Sums of squares for the gap of a 6-state chain with a matrix-product ground state

On an infinite chain with the states |0⟩, |1⟩, |2⟩, |3⟩, |4⟩, |5⟩, Ω has amplitudes ⋯A(s₁)A(s₂)⋯, where
A(0) = [[0,1,0], [0,0,−1], [0,0,0]]
A(1) = [[0,2,0], [0,0,1], [0,0,0]]
A(2) = [[0,0,0], [1,0,0], [0,−1,0]]
A(3) = [[2,0,0], [0,1,0], [0,0,1]]
A(4) = [[0,0,1], [0,0,0], [0,0,0]]
A(5) = [[0,0,0], [0,0,0], [0,2,0]]
In H = Σhᵢ, each h projects 2 adjacent sites on the kernel of their density matrix in Ω. Bound the bulk gap Δ.

All bounds are rounded outwards (lower ones down, upper ones up). The percentage width comes from the printed bounds.

The entries of A(s₁)A(s₂) give the 2-site states that occur in Ω:
(1,1): |02⟩ + 2|12⟩ + 4|33⟩
(1,2): |03⟩ + 2|13⟩ + 2|30⟩ + 4|31⟩ − |42⟩ + 2|45⟩
(1,3): −|00⟩ + |01⟩ − 2|10⟩ + 2|11⟩ + 2|34⟩ + |43⟩
(2,1): 2|23⟩ + |32⟩
(2,2): |02⟩ − 2|05⟩ − |12⟩ + 2|15⟩ + |20⟩ + 2|21⟩ + |33⟩
(2,3): −|03⟩ + |13⟩ + |24⟩ − |30⟩ + |31⟩
(3,1): −|22⟩ + 2|52⟩
(3,2): −|23⟩ − |32⟩ + 2|35⟩ + 2|53⟩
(3,3): |20⟩ − |21⟩ + |33⟩ − 2|50⟩ + 2|51⟩
They span 9 of 36 dimensions. Products of length 2 span all 3×3 matrices and 3 sites have exactly 9 zero-energy states. So on any longer stretch those differ only by their end indices, and Ω is the infinite chain's only one. The range of h, split into the parts P that it does not mix, is the orthogonal complement, spanned by these vectors:
P₁: |04⟩; |14⟩; |25⟩; |40⟩; |41⟩; |44⟩; |54⟩; |55⟩
P₂: |00⟩ + |01⟩; |00⟩ + |43⟩; |10⟩ + |11⟩; |10⟩ + |34⟩; |01⟩ + |10⟩ + |43⟩
P₃: |05⟩ + |15⟩; |50⟩ + |51⟩; |05⟩ + 2|20⟩ + |50⟩; 2|02⟩ − |12⟩ − |20⟩ − |21⟩; |05⟩ − 2|12⟩ − |20⟩ + |33⟩; |05⟩ − |15⟩ + 2|21⟩ − |50⟩
P₄: |03⟩ + |24⟩ + |42⟩; |03⟩ − |30⟩ − |42⟩; |13⟩ − |24⟩ − |45⟩; |13⟩ − |31⟩ + |45⟩; |24⟩ + |30⟩ − |45⟩
P₅: 2|22⟩ + |52⟩
P₆: |35⟩ − |53⟩; 2|23⟩ − 4|32⟩ − |35⟩

The transfer map E(X) = ΣA(s)XA(s)ᵀ is [[4,5,1], [1,1,2], [0,5,1]] on X₁₁,X₂₂,X₃₃, [[2,1], [−1,1]] on X₁₂,X₂₃ (likewise transposed) and 2 on X₁₃ (likewise transposed). From (x − 2)²(x − 6)(x² − 6)(x² − 3x + 3)² = 0 its top eigenvalue is λ = 6, with left eigenvector L = diag(1, 2, 1) and right R = diag(3, 1, 1). The next in modulus is 2.45, so the correlation length is 1.12.

One site has density matrix [[3,0,0,0,0,0], [0,6,0,0,0,0], [0,0,7,0,0,−2], [0,0,0,15,0,0], [0,0,0,0,1,0], [0,0,−2,0,0,4]]/36. A single mode Σₓe^(ikx)(Oₓ − ⟨O⟩)Ω is orthogonal to Ω, so Δ is at most its energy f/S, where f and S are the Fourier sums over all x of ⟨O₀†HOₓ⟩ and of the connected Cₓ = ⟨O₀†Oₓ⟩. The 9 best distinct bounds from the |s⟩⟨t|, with k the best multiple of π/2 or π/3 for each O:
O | ⟨O⟩ | C₀, C₁, C₂ | f | k | S | Δ ≤
|1⟩⟨0| | 0 | 1/12, −1/108, 1/108 | 0.0949 − 0.00823 cos k | π | 23/180 | 0.808
|2⟩⟨3| | 0 | 5/12, 13/216, 29/1296 | 0.490 − 0.0855 cos k | 0 | 451/756 | 0.679
|3⟩⟨0| | 0 | 1/12, 1/54, 1/216 | 0.0802 + 0.00759 cos k | 0 | 11/84 | 0.671
|3⟩⟨1| | 0 | 1/6, 5/108, 1/72 | 0.1498 + 0.02149 cos k | 0 | 37/126 | 0.584
|3⟩⟨2| | 0 | 7/36, 13/216, 29/1296 | 0.17753 + 0.016393 cos k | 0 | 283/756 | 0.519
|3⟩⟨3| | 5/12 | 35/144, 1/16, 1/48 | 0.2596 − 0.01010 cos k | 0 | 319/720 | 0.564
|3⟩⟨4| | 0 | 1/36, 1/108, 1/324 | 0.0182 + 0.00407 cos k | 0 | 1/18 | 0.401
|5⟩⟨3| | 0 | 5/12, 1/54, 1/324 | 0.544 − 0.195 cos k | 0 | 347/756 | 0.761
|5⟩⟨5| | 1/9 | 8/81, −1/81, 1/81 | 0.0899 − (20/1107) cos k | π | 64/405 | 0.684
Optimizing a plane wave of one tensor B that replaces the A's on 1, 2 sites (45, 270 parameters, 0.3 s) gives Δ ≤ 0.229, 0.203 at k = π.

Lower bounds. Let εₘ be the least nonzero level of m consecutive terms with open ends. Terms more than 1 apart commute, so their products are ≥ 0, and ‖h‖ ≤ 1. Squaring the block and adding its translates, as Knabe did, then gives Δ ≥ (mεₘ − 1)/(m − 1), which no length below makes positive. More flexibly, a semidefinite program makes Σᵢⱼhᵢhⱼ/(m − |i − j|) − γΣhᵢ/m + Y⊗1 − 1⊗Y ≥ 0 on the block, where Y acts on the excited states of m − 1 terms, within each class of strings that they connect. Over all translates Y cancels and only distant products are missing, so H² ≥ γH and Δ ≥ γ.
m | largest matrix | εₘ ≥ | unknowns in Y | γ | seconds
2 | 42 | 0.0871 | 63 | fails (≈ −0.42) | 0.1
3 | 220 | 0.1262 | 2908 | 0.110 | 15

What mattered at m = 3. Each version of that inequality is limited by a worst block state (uncertified), whose products at distance 0, 1, … add up to about the best γ, in units of its energy. With Y = 0 it has 24, 55, 21% of its energy on successive terms, whereas Y forces equal shares.
version | % of its energy in the leading parts of h | products by distance | γ
Y = 0 | P₃: 61, P₁: 24, P₆: 6, P₅: 5, the rest: 4 | 1.000, −1.341, 0.106 | none
no products beyond distance 1 | P₃: 40, P₆: 21, P₁: 19, P₄: 10, the rest: 10 | 1.000, −1.162 | none
full | P₃: 35, P₆: 25, P₁: 23, P₄: 8, the rest: 9 | 1.000, −0.995, 0.106 | 0.110
The best trial state puts 1, 12, 34, 26, <1, 27% of its energy in P₁, P₂, P₃, P₄, P₅, P₆.

So 0.110 ≤ Δ ≤ 0.203, a width of 46% of the upper bound. A ring of 5 sites has gap 0.215 (uncertified), but these bounds are for the infinite chain.